The low levels of Be₂He₂H₅¹⁶⁺ as a piece of the square lattice

Nuclei 1–9, of charges 1, 4, 1, 2, 4, 2, 1, 1, 1, are fixed in the xy plane at (0,1), (0,2), (1,0), (1,2), (2,0), (2,1), (2,2), (2,3) and (3,2), in units of 0.5. An electron in ℝ³, at distances r₁, …, r₉ from them, has H = −½Δ − 1/r₁ − 4/r₂ − 1/r₃ − 2/r₄ − 4/r₅ − 2/r₆ − 1/r₇ − 1/r₈ − 1/r₉ in atomic units. Which levels lie below −14.045, and in what order?

Bounds are rounded outwards (lower ones down, upper ones up). Gaps come from the printed bounds.

The point group C₂v makes the sites within {1,3}, {2,5}, {4,6} and {8,9} equivalent. Its 4 symmetry sectors are named here by a function that belongs to each, about the centroid, (s) being the invariant one. The second level of (s) is called 2(s). One s orbital on each of the 9 sites spans 5×(s) and 4×(x−y), and the 27 p orbitals span 9×(s), 5×(z), 9×(x−y) and 4×(z(x−y)).

The table gives the distances Rᵢⱼ and, from their unrounded values, the potential of the other charges Zⱼ and ⟨H⟩ (rounded up) in each nucleus's own 1s orbital.
site | to 1,3 | to 2,5 | to 4,6 | to 7 | to 8,9 | Σ Zⱼ/Rᵢⱼ | 1s energy
1 | 0.707 | 0.5, 1.12 | 0.707, 1 | 1.12 | 1.41, 1.58 | 20.1 | −12.6
2 | 0.5, 1.12 | 1.41 | 0.5, 1.12 | 1 | 1.12, 1.5 | 14.1 | −21.7
4 | 0.707, 1 | 0.5, 1.12 | 0.707 | 0.5 | 0.707, 1 | 21.2 | −19.4
7 | 1.12 (×2) | 1 (×2) | 0.5 (×2) | – | 0.5 (×2) | 21.8 | −13.0
8 | 1.41, 1.58 | 1.12, 1.5 | 0.707, 1 | 0.5 | 0.707 | 15.8 | −11.6

By Birman–Schwinger, the levels below −(5.3)²/2 are as many as the eigenvalues above 5.3 of Σ ZᵢPᵢₙ/n, where Zᵢ is site i's charge and Pᵢₙ projects on its shell n of Sturmians (hydrogen orbitals with exponent 5.3) in the inner product of −½Δ + 14.045. Past shell N, replacing 1/n by 0 can only lower that count, and by 1/(N+1) only raise it. The larger count is finite once 17/(N+1) < 5.3, from N = 3 on. Interval arithmetic gives these numbers of levels in each sector, and of states in all:
N | (s) | (z) | (x−y) | others | states | time
2 | ≥1 | ≥0 | ≥0 | ≥0 | ≥1 | 20 ms
3 | 1–5 | 0–1 | 1–4 | 0–1 | 2–11 | 60 ms
4 | 2–4 | 0–1 | 1–2 | 0 | 3–7 | 70 ms
6 | 3 | 1 | 1–2 | 0 | 5–6 | 0.2 s
8 | 3 | 1 | 2 | 0 | 6 | 0.7 s
So exactly 6 states, not counting spin, lie below −14.045.

Moving the exponent from 5.3 until a count changes encloses each level E.
level | N=4 (0.3 s) | N=6 (0.4 s) | N=10 (4.2 s) | functions | last gap/(−E)
1(s) | [−25.6, −21.3] | [−24.22, −23.23] | [−23.93, −23.72] | 1005 | 0.9%
2(s) | [−20.5, −15.1] | [−19.1, −17.7] | [−18.67, −18.39] | 1005 | 2%
3(s) | [−16.8, −11.5] | [−16.0, −14.8] | [−15.73, −15.54] | 1005 | 1%
1(z) | [−15.1, −13.1] | [−14.77, −14.54] | [−14.725, −14.708] | 755 | 0.1%
1(x−y) | [−25.0, −17.7] | [−23.1, −21.2] | [−22.53, −22.15] | 975 | 2%
2(x−y) | [−16.6, −9.8] | [−15.1, −13.6] | [−14.64, −14.43] | 975 | 1%
Of 11 pairs of levels in different sectors, these columns order 4, 9 and 11. N = 10 proves 1(s) < 1(x−y) < 2(s) < 3(s) < 1(z) < 2(x−y).

The first excitation, to 1(x−y), costs between 1.19 and 1.78.

With all lengths times 2, N = 10 gives 1(s) in [−15.9, −14.3], 1(x−y) in [−15.9, −14.2], 2(s) in [−12.52, −12.13], 3(s) in [−10.23, −10.07], 1(z) in [−9.262, −9.206] and 2(x−y) in [−11.46, −10.91]. So on the way 3(s) crosses 2(x−y) and 1(z) crosses 2(x−y).